Boundary terms in a cluster bound for the Kondo lattice model on the two-leg ladder at n = 1/3

Spin-½ electrons move on an infinite one-dimensional lattice with sites A and B in each cell. Each site i also has a localized spin ½, labelled i′. Each cell's bonds, with the far end's cell offset in brackets, are of two types:
  α (legs): A–A(1), B–B(1), with t = 1
  β (rungs): A–B, with t = 0.7
Each site has three bonds.

  H = −Σ_bonds t T_ij + Σ_sites J_K S_i·S_i′,

with T_ij = Σ_σ (c†_iσ c_jσ + h.c.), n_i = n_i↑ + n_i↓ and S_i the spin at i. Here J_K = 0.5. There are n = 1/3 electrons per site, or 2/3 per cell, and e is the ground-state energy per site.

Take the cluster A0 A1 B1 A2, with sites numbered 1 to 4 in that order. Sites are named by position, so B1 is site B of cell 1. Which equalities between the means of equivalent operators raise its lower bound on e most, starting from equal weights?

Bounds are rounded outwards (lower ones down, upper ones up). Gaps and percentages come from the printed numbers.

Averaging a ground state over the lattice's symmetries keeps its energy and gives equivalent terms equal means. All sites are equivalent. So if a cluster operator h has the same total coefficient, for each type of term, as one cell of H − μ Σ n_i, then 2e − (2/3)μ = ⟨h⟩, which is at least the lowest level λ of h over all sectors of particle number and Sᶻ. Each bound has its own best μ, and a cluster's means refer to a mixture of the lowest states of h with the right density. The cluster has the bonds α 12 24, β 23. Equal weights give
  h = −(T_12 + T_24) − 0.7 T_23 + 0.25(S_1·S_1′ + S_2·S_2′ + S_3·S_3′ + S_4·S_4′) − μ[0.5(n_1 + n_2 + n_3 + n_4)],
and e ≥ −1.0918 at μ ≈ −2.95. The largest sector has 346 states. Some of the means that should agree are (uncertified)
  S_1·S_1′ −0.049, S_2·S_2′ −0.229, S_3·S_3′ −0.020;
  n_1 0.265, n_2 0.674, n_3 0.129.

Upper bounds come from trial states. Uncorrelated sites, filled at random so as to minimize just the on-site terms, have energy −0.125. A Fermi sea among frozen local spins (hardly any net spin) gives e ≤ −0.7883. Matrix-product states of bond dimension 16, 40 and 100 give e ≤ −0.7860, −0.7925 and −0.7941. A gap is the distance from a lower bound to −0.7941, relative to the energy −0.125 + 0.7941 = 0.6691 gained over the uncorrelated sites.

If operators F and G are equivalent in the lattice, a multiple of F − G may be added to h, and the best one forces ⟨F⟩ = ⟨G⟩. Below, operators are averaged over the permutations generated by (1 4). We write X_ij = Σ_σ (c†_iσ c_jσ + h.c.) n_i,−σ and S_ij = ½ c†_i σ c_j + h.c. (σ being the Pauli matrices). For the five types of operator whose means disagree most, among simple ones on up to three orbitals, imposing just the most violated relation gives
  n_2 − n_3, with mean 0.545: e ≥ −0.9790;
  S_3·S_3′ − S_2·S_2′, with mean 0.209: e ≥ −1.0780;
  n_3 S_2′·S_3′ − n_2 S_2′·S_3′, with mean 0.158: e ≥ −1.0917;
  S_1′·S_12 − S_2′·S_12, with mean 0.143: e ≥ −1.0894;
  X_21 − X_12, with mean 0.125: e ≥ −1.0604.
Each step below makes such trials and keeps the best, reoptimizing all coefficients. An arrow is a translation, and ~ another symmetry.
step | F | G | their sites | ⟨F⟩, ⟨G⟩ before | both after | lower bound | its rise as a share of the starting gap
1 | n_2 | n_3 | A1 ~ B1 | 0.674, 0.129 | 0.445 | −0.9790 | 38%
2 | n_3 | n_1 | B1 ~ A0 | 0.445, 0.221 | 0.333 | −0.9393 | 13%
3 | S_2·S_2′ | S_3·S_3′ | A1 ~ B1 | −0.071, −0.115 | −0.086 | −0.9387 | 0.2%
4 | S_3′·S_13 | S_1′·S_13 | B1 A0 ~ A0 B1 | −0.124, −0.150 | −0.131 | −0.9385 | 0.1%
5 | S_1′·S_2 | S_1·S_2′ | A0 A1 ~ A0 A1 | −0.057, −0.079 | −0.059 | −0.9382 | 0.1%
6 | S_3′·S_23 | S_2′·S_23 | B1 A1 ~ A1 B1 | −0.136, −0.171 | −0.133 | −0.9379 | 0.1%
7 | S_1′·S_3 | S_1·S_3′ | A0 B1 ~ A0 B1 | −0.035, −0.044 | −0.041 | −0.9375 | 0.1%
8 | X_12 | X_21 | A0 A1 ~ A1 A0 | 0.080, 0.076 | 0.078 | −0.9374 | 0.03%
9 | n_2 S_2′·S_3′ | n_3 S_2′·S_3′ | A1 B1 ~ B1 A1 | 0.005, −0.001 | 0.017 | −0.9374 | 0%

Steps 4, 5, 6, 7, 8 and 9 bring in operators that h did not contain. Rounded to three decimals, the final certificate, at μ = −2.532, adds to h
  1.466(n_2 − n_3) + 0.764(n_3 − n_1) + 0.317(S_2·S_2′ − S_3·S_3′) + 0.153(S_3′·S_13 − S_1′·S_13) + 0.146(S_1′·S_2 − S_1·S_2′) + 0.07(S_3′·S_23 − S_2′·S_23) + 0.171(S_1′·S_3 − S_1·S_3′) + 0.084(X_12 − X_21) + 0.033(n_2 S_2′·S_3′ − n_3 S_2′·S_3′).
With 0, 1, 2, … electrons the lowest levels are about 0.00, −0.187, −0.187, 0.25, 0.92, 1.84, 2.92, 6.16, 10.13. The proved minimum gives e ≥ [−0.1868 − 2.532 × 2/3]/2 = −0.9374.

Optimizing the weights of H's terms imposes 4 relations and gives −0.9386. Whole families (on any orbitals, primed or not), with d_i = n_i↑ n_i↓, add to that:
family | more relations | lower bound | share of that gap closed
+ S_k·S_ij | 3 | −0.9376 | 0.7%
+ S_i·S_j | 3 | −0.9376 | 0.7%
+ n_k S_i·S_j | 9 | −0.9380 | 0.4%
+ the families on up to two orbitals together | 11 | −0.9375 | 0.8%
+ the families on up to three orbitals together | 32 | −0.9372 | 1.0%
The single families' largest mismatches at the optimized weights are S_1′·S_12 −0.147 against S_2′·S_12 −0.172; S_1′·S_2 −0.057 against S_1·S_2′ −0.080; n_1 S_2·S_2′ −0.0002 against n_2 S_1·S_1′ −0.004.
The families d_i, X_ij, d_k S_i·S_j and n_i d_j, with 17 relations in all, gain next to nothing alone and have no row. The last row took 0.7 s from a warm start, and the nine chosen relations reach 99.9% of its gain over their starting point.

The gap 0.1431 of the best bound splits among the terms of H by the difference of their uncertified means:
term | coefficient per site | mean in the bound | in the best trial state | part of the gap
S_i·S_i′ | 0.5 | −0.086 | −0.043 | 0.022
T_ij on α bonds | −1 | 0.663 | 0.546 | 0.117
T_ij on β bonds | −0.35 | 0.659 | 0.649 | 0.004

Result: −0.9372 ≤ e ≤ −0.7941, a gap of 21%. The lower bound comes from adding the families on up to three orbitals together, by a separate certificate that is not shown.